Casimir bounds for a Heisenberg magnet in a field on a graph of six sites and six bonds

Site i has spin sᵢ and spin vector Sᵢ (ħ = 1). Enclose the lowest eigenvalue E₀ of
  (a) H = 3S₁·S₂ + 3S₂·S₃ + S₂·S₄ + 2S₄·S₅ + 2S₄·S₆ + 2S₅·S₆ − (3/2)Σᵢ Sᵢᶻ, with all spins 1/2
  (b) H = S₁·S₂ + S₂·S₃ + S₂·S₄ + S₄·S₅ + S₄·S₆ + S₅·S₆ − 5Σᵢ Sᵢᶻ, with all spins 3/2

Bounds are rounded outwards (lower ones down, upper ones up). Percentages come from the rounded numbers as printed.

(a) Giving each term its own lowest eigenvalue, E₀ ≥ −57/4. Larger blocks can do better, and the addition of angular momenta solves some of them.

If the spins of two groups of sites add up to p ≥ q, the scalar product of their spin vectors is at least −q(p + 1). Two groups of sites whose spins add up to p and q have, at total spin S, a scalar product of at least [S(S+1) − p(p+1) − q(q+1)]/2. When a block's field μ equals one of its allowed values of S, S(S+1)/2 − μS is least there. Allowing single bonds to take shares of the field, write H as the sum of the left sides in
  (3/2)(−S₁ᶻ) ≥ −3/4
  3S₁·S₂ ≥ −3·(1/2)·(3/2) = −9/4
  (3/2)S₂·S₃ ≥ −(3/2)·(1/2)·(3/2) = −9/8
  (3/2)[S₂·S₃ − (S₂ + S₃)ᶻ] ≥ (3/2)[(2 − 2·(3/4))/2 − 1] = −9/8
  S₂·S₄ ≥ −(1/2)·(3/2) = −3/4
  (5/4)S₄·S₅ ≥ −(5/4)·(1/2)·(3/2) = −15/16
  (3/4)[S₄·S₅ − (S₄ + S₅)ᶻ] ≥ (3/4)[(2 − 2·(3/4))/2 − 1] = −9/16
  (5/4)S₄·S₆ ≥ −15/16
  (3/4)[S₄·S₆ − (S₄ + S₆)ᶻ] ≥ −9/16
  (5/4)S₅·S₆ ≥ −15/16
  (3/4)[S₅·S₆ − (S₅ + S₆)ᶻ] ≥ −9/16
The shared terms add up: 3/2 + 3/2 = 3 for S₂·S₃; 5/4 + 3/4 = 2 for S₄·S₅, S₄·S₆, S₅·S₆; −3/4 − 3/4 = −3/2 for S₄ᶻ, S₅ᶻ, S₆ᶻ. So E₀ ≥ −21/2 = −10.5.

Allowing stars (a site with some of its neighbours), write H as the sum of the left sides in
  (3/4)[S₄·S₅ − (S₄ + S₅)ᶻ] ≥ −9/16
  (3/4)[S₄·S₆ − (S₄ + S₆)ᶻ] ≥ −9/16
  (3/4)[S₅·S₆ − (S₅ + S₆)ᶻ] ≥ −9/16
  (13/8)S₂·(S₁ + S₃) ≥ −(13/8)·(1/2)·2 = −13/8
  S₂·(S₁ + S₃) − (3/2)(S₁ + S₂ + S₃)ᶻ ≥ (15/4 − 3/4 − 2)/2 − 9/4 = −7/4
  (3/8)S₂·(S₁ + S₃ + S₄) ≥ −(3/8)·(1/2)·(5/2) = −15/32
  (5/8)S₄·(S₂ + S₅ + S₆) ≥ −(5/8)·(1/2)·(5/2) = −25/32
  (5/8)S₅·(S₄ + S₆) ≥ −(5/8)·(1/2)·2 = −5/8
  (5/8)S₆·(S₄ + S₅) ≥ −5/8
Here 3/4 + 5/8 + 5/8 = 2 for S₄·S₅, S₄·S₆, S₅·S₆; −3/4 − 3/4 = −3/2 for S₄ᶻ, S₅ᶻ, S₆ᶻ; 13/8 + 1 + 3/8 = 3 for S₁·S₂, S₂·S₃; −1·(3/2) = −3/2 for S₂ᶻ, S₁ᶻ, S₃ᶻ; 3/8 + 5/8 = 1 for S₂·S₄. So E₀ ≥ −121/16 = −7.5625.

Over all pairs of a group with total spin S, Σ Sᵢ·Sⱼ = [S(S+1) − Σ sᵢ(sᵢ+1)]/2. Allowing fully connected groups, write H as the sum of the left sides in
  S₂·(S₁ + S₃) ≥ −(1/2)·2 = −1
  S₂·(S₁ + S₃) − (3/2)(S₁ + S₂ + S₃)ᶻ ≥ −7/4
  S₂·(S₁ + S₃ + S₄) ≥ −(1/2)·(5/2) = −5/4
  S₄·S₅ + S₄·S₆ + S₅·S₆ ≥ (3/4 − 3·(3/4))/2 = −3/4
  S₄·S₅ + S₄·S₆ + S₅·S₆ − (3/2)(S₄ + S₅ + S₆)ᶻ ≥ (15/4 − 3·(3/4))/2 − 9/4 = −3/2
Here 1 + 1 + 1 = 3 for S₁·S₂, S₂·S₃; −1·(3/2) = −3/2 for S₂ᶻ, S₁ᶻ, S₃ᶻ, S₄ᶻ, S₅ᶻ, S₆ᶻ; 1 + 1 = 2 for S₄·S₅, S₄·S₆, S₅·S₆. So E₀ ≥ −25/4 = −6.25.

For an upper bound, take the state with
  S₁ + S₃ (spin 1) and S₂ coupled to spin 1/2 up, with scalar product −1 and ⟨S₁ᶻ⟩ = ⟨S₃ᶻ⟩ = 1/3, ⟨S₂ᶻ⟩ = −1/6
  the singlet S₅·S₆ = −3/4
  S₄ᶻ = 1/2
In a group of sites at its largest spin p, Sᵢ acts as sᵢ/p times the group's spin, and an inner bond gives sᵢsⱼ. The moments follow from a rule: if spins p and q are coupled to total spin S with Sᶻ = S, the first has the mean z component [S(S+1) + p(p+1) − q(q+1)]/(2S + 2). A bond between separate factors of the state gives ⟨Sᵢᶻ⟩⟨Sⱼᶻ⟩. This gives ⟨H⟩ = 3·(−1/2) + 3·(−1/2) + (−1/6)·(1/2) + 2·(−3/4) − 3/2 = −73/12 ≤ −6.0833.

Hence −6.25 ≤ E₀ ≤ −6.0833, a gap of 2.7% of the trial energy's depth below the spectrum's mean (at 0). Numerically (uncertified) E₀ ≈ −6.1360, so the lower bound has 68% of the slack.

(b) Term by term, E₀ ≥ −135/2.

Allowing single bonds to take shares of the field, write H as the sum of the left sides in
  3(−S₁ᶻ) ≥ −9/2
  3(−S₃ᶻ) ≥ −9/2
  S₁·S₂ − 2(S₁ + S₂)ᶻ ≥ (6 − 2·(15/4))/2 − 4 = −19/4
  S₂·S₃ − 2(S₂ + S₃)ᶻ ≥ −19/4
  S₂·S₄ − (S₂ + S₄)ᶻ ≥ (2 − 2·(15/4))/2 − 1 = −15/4
  S₄·S₅ − 2(S₄ + S₅)ᶻ ≥ −19/4
  S₄·S₆ − 2(S₄ + S₆)ᶻ ≥ −19/4
  S₅·S₆ − 3(S₅ + S₆)ᶻ ≥ (12 − 2·(15/4))/2 − 9 = −27/4
Here −3 − 1·2 = −5 for S₁ᶻ, S₃ᶻ; −1·2 − 1·2 − 1 = −5 for S₂ᶻ; −1 − 1·2 − 1·2 = −5 for S₄ᶻ; −1·2 − 1·3 = −5 for S₅ᶻ, S₆ᶻ. So E₀ ≥ −77/2 = −38.5.

Allowing stars, write H as the sum of the left sides in
  (4/3)(−S₁ᶻ) ≥ −2
  (4/3)(−S₃ᶻ) ≥ −2
  (2/3)[S₂·S₄ − (S₂ + S₄)ᶻ] ≥ (2/3)[(2 − 2·(15/4))/2 − 1] = −5/2
  (1/3)[S₂·S₄ − 2(S₂ + S₄)ᶻ] ≥ (1/3)[(6 − 2·(15/4))/2 − 4] = −19/12
  (1/3)[S₄·S₅ − 2(S₄ + S₅)ᶻ] ≥ −19/12
  (1/3)[S₄·S₆ − 2(S₄ + S₆)ᶻ] ≥ −19/12
  S₅·S₆ − 2(S₅ + S₆)ᶻ ≥ −19/4
  (5/6)[S₂·(S₁ + S₃) − (7/2)(S₁ + S₂ + S₃)ᶻ] ≥ (5/6)[(63/4 − 15/4 − 12)/2 − 49/4] = −245/24
  (1/6)[S₂·(S₁ + S₃) − (9/2)(S₁ + S₂ + S₃)ᶻ] ≥ (1/6)[(99/4 − 15/4 − 12)/2 − 81/4] = −21/8
  (2/3)[S₄·(S₅ + S₆) − (7/2)(S₄ + S₅ + S₆)ᶻ] ≥ (2/3)[(63/4 − 15/4 − 12)/2 − 49/4] = −49/6
Here −4/3 − (5/6)·(7/2) − (1/6)·(9/2) = −5 for S₁ᶻ, S₃ᶻ; 2/3 + 1/3 = 1 for S₂·S₄; −2/3 − (1/3)·2 − (5/6)·(7/2) − (1/6)·(9/2) = −5 for S₂ᶻ; −2/3 − (1/3)·2 − (1/3)·2 − (1/3)·2 − (2/3)·(7/2) = −5 for S₄ᶻ; 1/3 + 2/3 = 1 for S₄·S₅, S₄·S₆; −(1/3)·2 − 1·2 − (2/3)·(7/2) = −5 for S₅ᶻ, S₆ᶻ; 5/6 + 1/6 = 1 for S₁·S₂, S₂·S₃. So E₀ ≥ −37.

Allowing fully connected groups, write H as the sum of the left sides in
  −S₁ᶻ ≥ −3/2
  −S₃ᶻ ≥ −3/2
  S₂·S₄ − (S₂ + S₄)ᶻ ≥ −15/4
  (1/3)[S₅·S₆ − 3(S₅ + S₆)ᶻ] ≥ (1/3)[(12 − 2·(15/4))/2 − 9] = −9/4
  (1/2)[S₂·(S₁ + S₃) − (7/2)(S₁ + S₂ + S₃)ᶻ] ≥ (1/2)[(63/4 − 15/4 − 12)/2 − 49/4] = −49/8
  (1/2)[S₂·(S₁ + S₃) − (9/2)(S₁ + S₂ + S₃)ᶻ] ≥ (1/2)[(99/4 − 15/4 − 12)/2 − 81/4] = −63/8
  (1/3)[S₄·(S₅ + S₆) − (7/2)(S₄ + S₅ + S₆)ᶻ] ≥ (1/3)[(63/4 − 15/4 − 12)/2 − 49/4] = −49/12
  (1/6)[S₄·S₅ + S₄·S₆ + S₅·S₆ − (7/2)(S₄ + S₅ + S₆)ᶻ] ≥ (1/6)[(63/4 − 3·(15/4))/2 − 49/4] = −5/3
  (1/2)[S₄·S₅ + S₄·S₆ + S₅·S₆ − (9/2)(S₄ + S₅ + S₆)ᶻ] ≥ (1/2)[(99/4 − 3·(15/4))/2 − 81/4] = −27/4
Here −1 − (1/2)·(7/2) − (1/2)·(9/2) = −5 for S₁ᶻ, S₃ᶻ, S₂ᶻ; −1 − (1/3)·(7/2) − (1/6)·(7/2) − (1/2)·(9/2) = −5 for S₄ᶻ; 1/3 + 1/6 + 1/2 = 1 for S₅·S₆, S₄·S₅, S₄·S₆; −(1/3)·3 − (1/3)·(7/2) − (1/6)·(7/2) − (1/2)·(9/2) = −5 for S₅ᶻ, S₆ᶻ; 1/2 + 1/2 = 1 for S₁·S₂, S₂·S₃. So E₀ ≥ −71/2 = −35.5.

For an upper bound, take the state with
  S₂ + S₆ (spin 3) and S₄ coupled to spin 5/2 up, with scalar product −7/2 and ⟨S₂ᶻ⟩ = ⟨S₆ᶻ⟩ = 17/14, ⟨S₄ᶻ⟩ = 1/14
  S₁ᶻ = S₃ᶻ = S₅ᶻ = 3/2
This gives ⟨H⟩ = (3/2)·(17/14) + (17/14)·(3/2) − 7/4 + (1/14)·(3/2) − 7/4 + (3/2)·(17/14) − 5·7 = −461/14 ≤ −32.9285.

Hence −35.5 ≤ E₀ ≤ −32.9285, a gap of 7.8% of the trial energy's depth below the spectrum's mean (at 0). Numerically E₀ ≈ −34.0757, so the lower bound has 55% of the slack.